Two-sided bounds on the four lowest S levels of charges −2/3, −1, +3 with masses 3, 1, ∞

Particles 1, 2 and 3 have charges −2/3, −1, +3 and masses 3, 1, ∞, and move in continuous space. With ħ = 1,
H = p₁²/6 + p₂²/2 − 2/r₁ − 3/r₂ + 2/(3r₁₂),
where r₁ and r₂ are measured from particle 3.
The S sector has L = 0 and even parity. Its continuum starts at E∞ = −6, the 1s energy of the pair (1, 3). Enclose its lowest levels E₁ ≤ E₂ ≤ E₃ ≤ E₄, relative to the binding energies Bₖ = E∞ − Eₖ.

Bounds and the final ranges are rounded outwards (lower ends down, upper ends up). Gaps, shortfalls and percentages in the text come from the printed numbers, unless stated otherwise.

Dropping the repulsion. Removing the positive term 2/(3r₁₂) lowers every level and leaves the hydrogenic energies −6/n₁² − 4.5/n₂², of which those with both particles above 1s lie in the continuum. So E₁ ≥ −10.5000 (1s1s), E₂ ≥ −7.1250 (1s2s), E₃ ≥ −6.5000 (1s3s), E₄ ≥ −6.2813 (1s4s) and E₅ ≥ −6.1800 (1s5s). Particle 1's orbital is named first. The radial functions begin 1s ∝ exp(−6r₁), 1s ∝ exp(−3r₂), 2s ∝ (1 − 1.5r₂) exp(−1.5r₂), 3s ∝ (1 − 2r₂ + (2/3)r₂²) exp(−r₂) and 4s ∝ (1 − 2.25r₂ + 1.125r₂² − 0.141r₂³) exp(−0.75r₂).

Bazley's projection. Part of the repulsion can be put back: summed over the lowest j of these states, Cauchy–Schwarz gives 1/r₁₂ ≥ Σ |m⟩(D⁻¹)ₘₙ⟨n| with Dₘₙ = ⟨m|r₁₂|n⟩. For 1s1s, 1s2s, 1s3s and 1s4s,
D ≈ [0.571, −0.173, −0.0745, −0.0449; −0.173, 2.02, −0.612, −0.259; −0.0745, −0.612, 4.51, −1.26; −0.0449, −0.259, −1.26, 8.01],
(2/3)D⁻¹ ≈ [1.21, 0.118, 0.0408, 0.0170; 0.118, 0.360, 0.0567, 0.0212; 0.0408, 0.0567, 0.164, 0.0279; 0.0170, 0.0212, 0.0279, 0.0884],
whose diagonal keeps 74%, 79%, 78% and 74% of their mean repulsions 1.63, 0.457, 0.210 and 0.120. Adding such a matrix, unrounded, to the j energies and diagonalizing gives the bounds below, for some of the j tried. States left out keep their energies, and are named in brackets where they set a bound.
j | up to | E₁ ≥ | E₂ ≥ | E₃ ≥ | E₄ ≥ | E₅ ≥
1 | 1s1s | −9.3325 | −7.1250 (1s2s) | −6.5000 (1s3s) | −6.2813 (1s4s) | −6.1800 (1s5s)
2 | 1s2s | −9.3056 | −6.7819 | −6.5000 (1s3s) | −6.2813 (1s4s) | −6.1800 (1s5s)
4 | 1s4s | −9.2961 | −6.7679 | −6.3342 | −6.1855 | −6.1800 (1s5s)
5 | 1s5s | −9.2947 | −6.7664 | −6.3328 | −6.1849 | −6.1250 (1s6s)
6 | 1s6s | −9.2940 | −6.7656 | −6.3321 | −6.1843 | −6.1168
16 | 1s16s | −9.2923 | −6.7641 | −6.3309 | −6.1833 | −6.1161

Temple and Lehmann. Take the bound on E₅ as ρ = −6.1161. No level lies between E₄ and ρ, so (H − E₄)(H + 6.1161) ≥ 0. Any ψ with ⟨H⟩ < −6.1161 and variance σ² then gives E₄ ≥ ⟨H⟩ − σ²/(−6.1161 − ⟨H⟩). Temple's bound uses the fourth Rayleigh–Ritz function, and Lehmann's the function that maximizes the right-hand side, among
ψ = P(Ω) exp(−6r₁ − 0.35r₂) + P(Ω − 1) exp(−0.59r₁ − 3r₂) + P(Ω − 2) exp(−6.9r₁ − 6.9r₂),
where each P(n) is any polynomial of degree n in r₁, r₂, r₁₂ (absent for n < 0). For φ = exp(−6r₁ − 0.35r₂), with θᵢ the angle at particle i,
Hφ/φ ≈ −6.06125 − 2.65/r₂ + 2/(3r₁₂),
[H, r₁₂]φ/φ ≈ −4/(3r₁₂) + 2 cos θ₁ + 0.35 cos θ₂,
so a factor 1 + 0.5r₁₂ cancels φ's pole at r₁₂ = 0. The table gives the Ritz upper bound, that function's variance, the two lower bounds, and the gap from Lehmann to Ritz.
Ω | terms | Ritz | σ² | Temple | Lehmann | gap/B₄ | seconds
1 | 5 | −0.51 | 13.5 | – | – | – | 0.01
2 | 15 | −5.42 | 2.60 | – | – | – | 0.02
3 | 34 | −6.1326 | 0.206 | −19 | −6.189 | 0.32 | 0.05
4 | 65 | −6.15577 | 0.279 | −13.2 | −6.182 | 0.15 | 0.2
5 | 111 | −6.16771 | 0.157 | −9.3 | −6.181 | 0.077 | 0.5
6 | 175 | −6.17232 | 0.0534 | −7.13 | −6.1791 | 0.039 | 2
7 | 260 | −6.17359 | 0.0125 | −6.40 | −6.1760 | 0.014 | 4
Up to Ω = 2 the Ritz value exceeds −6.1161, so no lower bound is given. Interval arithmetic certifies −6.1760 ≤ E₄ ≤ −6.17359, and the upper bound gives the scale B₄ ≈ 0.1736.

A certificate of 11 terms:
ψ = (1 − 1.85r₂ + 0.00365r₁₂ + 0.697r₂² − 0.0636r₂³) exp(−6r₁ − 0.35r₂) + (0.0439 − 0.0209r₁ + 0.00214r₁²) exp(−0.59r₁ − 3r₂) + (0.357 + 1.09r₂ + 0.842r₁₂) exp(−6.9r₁ − 6.9r₂)
has ⟨H⟩ ≈ −6.1390 and σ² ≈ 0.00114. Subtracting 0.00114/0.0229 gives E₄ ≥ −6.189, which is 0.089 B₄ short of the upper bound. Refitting without each term in turn, with unrounded coefficients, multiplies the shortfall by 2.0, 2.6, 1.0, 3.5, 5.1, 1.0, 1.0, 1.0, 1.1, 1.0, 1.1. With so few terms the bound is still weaker than Bazley's −6.1833.

Lehmann's bound on E₄ at Ω = 5, with other proved values of ρ, each rounded down, and its shortfall from the upper bound −6.17359:
level that ρ bounds, and how | ρ | E₄ ≥ | shortfall/B₄
E₅, Bazley, j = 5 | −6.125 | −6.188 | 0.083
E₅, as above | −6.1161 | −6.181 | 0.043
Lehmann's method can also skip a level. Bazley gives E₆ ≥ −6.08, and if (H − E)(H + 6.08) is negative on a two-dimensional space, then two levels lie in between, so E₄ > E. At Ω = 5 that gives E₄ ≥ −6.180, and cuts the shortfall from 0.043 to 0.037 B₄.
Taking E∞ for ρ, as if no level lay between, would return −6.076, which exceeds the upper bound and is false.

Level 3. The lower bound on E₄ now serves as ρ = −6.176, with
ψ = P(Ω) exp(−6r₁ − r₂) + P(Ω − 1) exp(−1.7r₁ − 3r₂) + P(Ω − 2) exp(−6.9r₁ − 6.9r₂). Its first term has Hφ/φ ≈ −6.5 − 2/r₂ + 2/(3r₁₂).
Ω | terms | Ritz | σ² | Temple | Lehmann | gap/B₃ | seconds
1 | 5 | −5.27 | 3.03 | – | – | – | 0.02
2 | 15 | −6.2687 | 0.355 | −10.1 | −6.74 | 1.5 | 0.04
3 | 34 | −6.3089 | 0.0242 | −6.50 | −6.338 | 0.093 | 0.1
4 | 65 | −6.3112 | 0.00579 | −6.355 | −6.3146 | 0.011 | 0.3
5 | 111 | −6.31140 | 1.59e-4 | −6.3126 | −6.31179 | 0.0013 | 0.9
6 | 175 | −6.311413 | 3.754e-5 | −6.31170 | −6.311463 | 1.6e-4 | 2
7 | 260 | −6.3114140 | 3.16e-6 | −6.311438 | −6.3114236 | 3.1e-5 | 4
Up to Ω = 1 the Ritz value exceeds −6.176, so no lower bound is given. So −6.3114236 ≤ E₃ ≤ −6.3114140, and the upper bound gives the scale B₃ ≈ 0.3114.

A certificate of 10 terms:
ψ = (1 − 1.6r₂ + 0.2r₁₂ − 0.11r₁₂² + 0.15r₂³ + 0.022r₂r₁₂²) exp(−6r₁ − r₂) + (0.031) exp(−1.7r₁ − 3r₂) + (0.14 + 0.24r₂ + 0.43r₁₂) exp(−6.9r₁ − 6.9r₂)
has ⟨H⟩ ≈ −6.3080 and σ² ≈ 0.00615. Subtracting 0.00615/0.132 gives E₃ ≥ −6.355, which is 0.14 B₃ short of the upper bound. Refitted without each term in turn, the shortfall grows by factors of 7.0, 7.6, 2.5, 2.0, 10, 1.5, 1.3, 1.4, 1.1, 2.0. With so few terms the bound is still weaker than Bazley's −6.3309.

What mattered for E₃. With the space at Ω = 5 restricted in one way at a time, the unrounded bounds lie this far from the unrounded Ritz value at Ω = 7, in units of B₃:
restriction | terms | Ritz above | Lehmann below
full space | 111 | 1.4e-5 | 0.0012
without exp(−1.7r₁ − 3r₂) | 76 | 7.1e-5 | 0.0043
without exp(−6.9r₁ − 6.9r₂) | 91 | 8.3e-5 | 0.023
no r₁₂ in P | 46 | 0.0012 | 0.10
even powers of r₁₂ in P | 69 | 2.4e-4 | 0.092
P linear in r₁₂ | 77 | 3.1e-5 | 0.015
P quadratic in r₁₂ | 96 | 1.4e-5 | 0.0015
exact cusps for each exponential | 68 | 1.7e-4 | 0.013

Level 2. The lower bound on E₃, rounded down, now serves as ρ = −6.312, with
ψ = P(Ω) exp(−6r₁ − 2r₂) + P(Ω − 1) exp(−3.4r₁ − 3r₂) + P(Ω − 2) exp(−6.9r₁ − 6.9r₂). Its first term has Hφ/φ ≈ −8 − 1/r₂ + 2/(3r₁₂).
Ω | terms | Ritz | σ² | Temple | Lehmann | gap/B₂ | seconds
1 | 5 | −6.19 | 3.59 | – | – | – | 0.02
2 | 15 | −6.658 | 0.934 | −9.4 | −6.91 | 0.35 | 0.03
3 | 34 | −6.705 | 0.195 | −7.21 | −6.722 | 0.024 | 0.07
4 | 65 | −6.7105 | 0.0222 | −6.767 | −6.7121 | 0.0023 | 0.3
5 | 111 | −6.71105 | 0.00223 | −6.7167 | −6.71122 | 2.4e-4 | 0.8
6 | 175 | −6.711087 | 1.73e-4 | −6.71153 | −6.711115 | 3.9e-5 | 2
7 | 260 | −6.7110903 | 1.50e-5 | −6.711128 | −6.7110972 | 9.7e-6 | 5
Up to Ω = 1 the Ritz value exceeds −6.312, so no lower bound is given. At Ω = 2, by the unrounded values, Lehmann gives up about 0.024 in ⟨H⟩ to cut σ² from 0.934 to 0.0862. So −6.7110972 ≤ E₂ ≤ −6.7110903, and the upper bound gives the scale B₂ ≈ 0.7111.

A certificate of 9 terms:
ψ = (1 − 1.1r₂ − 0.093r₁ + 0.4r₁₂ − 0.27r₁₂² − 0.54r₂³ − 0.42r₂²r₁₂ + 0.27r₂r₁₂²) exp(−6r₁ − 2r₂) + (0.16r₁) exp(−3.4r₁ − 3r₂)
has ⟨H⟩ ≈ −6.6892 and σ² ≈ 0.0213. Subtracting 0.0213/0.3772 gives E₂ ≥ −6.746, which is 0.049 B₂ short of the upper bound. Refitted without each term in turn, the shortfall grows by factors of 24, 17, 1.3, 6.9, 2.1, 2.3, 1.2, 1.3, 1.6.

Uncertified moments of three trial functions for E₂, where a cusp is the mean logarithmic slope of ψ at contact:
function | Ritz, Ω = 2 | Lehmann, Ω = 2 | Ritz, Ω = 7
⟨r₁⟩ | 0.2517 | 0.2531 | 0.2515
⟨r₂⟩ | 2.020 | 1.881 | 2.462
⟨r₁₂⟩ | 2.044 | 1.910 | 2.481
⟨1/r₁₂⟩ | 0.6663 | 0.7510 | 0.5569
cusp in r₁ (Kato's value: −6) | −6.100 | −6.013 | −6.000
cusp in r₂ (Kato's value: −3) | −4.318 | −3.088 | −3.008
cusp in r₁₂ (Kato's value: 0.5) | 0.286 | 0.410 | 0.494

Level 1. The lower bound on E₂, rounded down, now serves as ρ = −6.72, with
ψ = P(Ω) exp(−6r₁ − 4.4r₂) + P(Ω − 1) exp(−8.1r₁ − 3r₂) + P(Ω − 1) exp(−10r₁ − 10r₂). Its first term has Hφ/φ ≈ −15.68 + 1.4/r₂ + 2/(3r₁₂).
Ω | terms | Ritz | σ² | Temple | Lehmann | gap/B₁ | seconds
0 | 1 | −7.414 | 48.1 | −77 | −77 | 23 | 0.01
1 | 6 | −8.888 | 5.69 | −11.6 | −9.35 | 0.15 | 0.01
2 | 18 | −8.982 | 0.505 | −9.21 | −9.001 | 0.0064 | 0.03
3 | 40 | −8.98783 | 0.0269 | −9.000 | −8.98874 | 3.0e-4 | 0.07
4 | 75 | −8.988009 | 0.00104 | −8.98847 | −8.988083 | 2.5e-5 | 0.3
5 | 126 | −8.9880147 | 4.73e-5 | −8.988036 | −8.9880237 | 3.0e-6 | 1
6 | 196 | −8.98801489 | 7.47e-6 | −8.9880182 | −8.9880167 | 6.1e-7 | 3
7 | 288 | −8.98801490 | 2.24e-6 | −8.98801589 | −8.98801543 | 1.8e-7 | 4
At Ω = 1, by the unrounded values, Lehmann gives up about 0.080 in ⟨H⟩ to cut σ² from 5.69 to 1.11. So −8.98801543 ≤ E₁ ≤ −8.98801490, and the upper bound gives the scale B₁ ≈ 2.988.

A certificate of 8 terms:
ψ = (1 − 11r₁ − 3.2r₁₂ − 11r₂r₁₂ + 3.1r₁₂² − 23r₁r₂²) exp(−6r₁ − 4.4r₂) + (−9.2 − 11r₁) exp(−8.1r₁ − 3r₂)
has ⟨H⟩ ≈ −8.9614 and σ² ≈ 0.161. Subtracting 0.161/2.2414 gives E₁ ≥ −9.034, which is 0.015 B₁ short of the upper bound. Refitted without each term in turn, the shortfall grows by factors of 1.4, 4.5, 3.7, 4.8, 1.6, 3.0, 48, 4.8.

Where the slack in E₁ is. By quadrature, each range of the larger distance holds these shares of the Ritz function's probability and variance:
max(r₁, r₂) | probability at Ω = 5 | σ² at Ω = 1 | σ² at Ω = 5
below 0.08 | 0.1% | 28.1% | 21.5%
0.08 to 0.2 | 3.3% | 36.5% | 19.3%
0.2 to 0.7 | 64.4% | 22.1% | 46.2%
0.7 to 2 | 31.9% | 13.2% | 11.5%
above 2 | 0.3% | 0.1% | 1.5%

Bazley's slack. At j = 16, with an eigenvector of about 0.999 1s1s − 0.048 1s2s − 0.015 1s3s − 0.0070 1s4s + …, the bound E₁ ≥ −9.2923 falls short of the best upper bound by 0.10 B₁. By the unrounded bounds, adding the single state 2s2s recovers 0.033% of the shortfall, 2p2p 0.64%, 2s3s 0.0038%, 2p3p 0.078%, 3s2s 0.0045% and 3p2p 0.085%. These gains needn't add, and these states together recover 1.1%.

What follows. Far out, particle 2 feels −7/(3r), so B = 49/(18ν²) defines an effective quantum number ν. The last 3 columns show how far each lower bound falls short of the best upper one, divided by that level's scale.
k | Bₖ | ν | no repulsion | Bazley | Lehmann
1 | 2.98801490 to 2.98801543 | 0.954 to 0.955 | 0.51 | 0.10 | 1.8e-7
2 | 0.7110903 to 0.7110972 | 1.956 to 1.957 | 0.58 | 0.075 | 9.7e-6
3 | 0.3114140 to 0.3114236 | 2.956 to 2.957 | 0.61 | 0.063 | 3.1e-5
4 | 0.17359 to 0.17600 | 3.93 to 3.97 | 0.62 | 0.056 | 0.014